First stop band for sound in a laminate of two layers

Longitudinal waves cross an infinite laminate of period 1, obeying −(p u′)′ = λ w u with λ = (2πν)². Its layers have thicknesses d = 0.8 and 0.2, moduli p = 2 and 50, and densities w = 5 and 1. Bound the frequencies ν₁ and ν₂ at the edges of the first gap.

Bounds are rounded outwards (lower ones down, upper ones up). Percentages come from the printed numbers, and those after “at least” are rounded down.

The edges are the two lowest antiperiodic eigenvalues λⱼ = 1/xⱼ, and by Hadamard's theorem the period's transfer matrix has (2 + tr T)/4 = Π(1 − λxⱼ). A layer with r = d/p, m = wd and φ² = λrm multiplies (u, pu′) by [[cos φ, r sin φ/φ], [−λm sin φ/φ, cos φ]]. The running product T is a power series with exact rational coefficients, shown here cut short and rounded:

through layer | r | m | T₁₁ | T₁₂ | T₂₁ | T₂₂
1 | 0.4 | 4 | 1 − 0.8λ + 0.10667λ² | 0.4 − 0.10667λ | −4λ + 1.0667λ² | 1 − 0.8λ + 0.10667λ²
2 | 0.004 | 0.2 | 1 − 0.8164λ + 0.11126λ² | 0.404 − 0.11003λ | −4.2λ + 1.2283λ² | 1 − 0.8804λ + 0.12833λ²

The full, unrounded product has
(2 + tr T)/4 ≈ 1 − 0.4242 λ + 0.05989655 λ² − 0.003378642 λ³ + 0.0001019821 λ⁴ − 1.913424×10⁻⁶ λ⁵ + …

The xⱼ are the Green's operator's eigenvalues, all positive, and Newton's identities give its traces sₙ = Σ xⱼⁿ:
s₁ = Σr Σm/4 = 0.404×4.2/4 = 0.4242
s₂ ≈ 0.4242 s₁ − 0.05989655 × 2 ≈ 0.06015254
s₃ ≈ 0.4242 s₂ − 0.05989655 s₁ + 0.003378642 × 3 ≈ 0.01024452
s₄ ≈ 0.4242 s₃ − 0.05989655 s₂ + 0.003378642 s₁ − 0.0001019821 × 4 ≈ 0.001768087
s₅ ≈ 0.4242 s₄ − 0.05989655 s₃ + 0.003378642 s₂ − 0.0001019821 s₁ + 1.913424×10⁻⁶ × 5 ≈ 0.0003059513

Since x₁ ≤ s₁, ν₁ ≥ 0.244 (Lyapunov, Krein). The ratio sₙ/sₙ₋₁ bounds x₁ from below, being a weighted mean of the xⱼ. Likewise the roots of (s₃ − xs₂)(s₅ − xs₄) = (s₄ − xs₃)² are Ritz values, and bound x₁ and x₂ from below. From these s₂ to s₅, x² − 0.206833x + 0.00583212 ≈ 0, so x₁ ≥ 0.17315 and x₂ ≥ 0.0336. Each leaves less of s₅ for the other: x₁⁵ + x₂⁵ ≤ s₅, with x₂ ≤ x₁, gives x₁ ≤ 0.19821 and x₂ ≤ 0.172. The exact traces confirm all four. Without rounding, in terms of ν = 1/(2π√x), and ending at other traces, against a true gap of about 0.01488 (uncertified, from the roots of 2 + tr T):

last trace | ν₁ | ν₂ | share of the gap proved
1 | ≥ 0.244 | ≥ 0.345 | none
2 | [0.321, 0.423] | ≥ 0.382 | none
3 | [0.341, 0.386] | ≥ 0.383 | none
4 | [0.351, 0.383] | [0.383, 1.506] | none
5 | [0.357, 0.383] | [0.383, 0.868] | none
6 | [0.362, 0.382] | [0.384, 0.496] | 13.4%
7 | [0.3718, 0.3796] | [0.386, 0.403] | 43.0%
8 | [0.3759, 0.3771] | [0.3903, 0.3925] | 88.7%
9 | [0.37643, 0.37655] | [0.39124, 0.39150] | 98.7%

Nine traces take 6 ms and forbid 0.37655 < ν < 0.39124, a band 3.8% as wide as its central frequency. By their upper bounds, the two edges supply at least 42% and 38% of s₁, and 55% and 44% of s₃. The travel time is Σ√(rm) ≈ 1.265 + 0.02828, so Bragg's condition gives ν ≈ 0.387, inside the gap.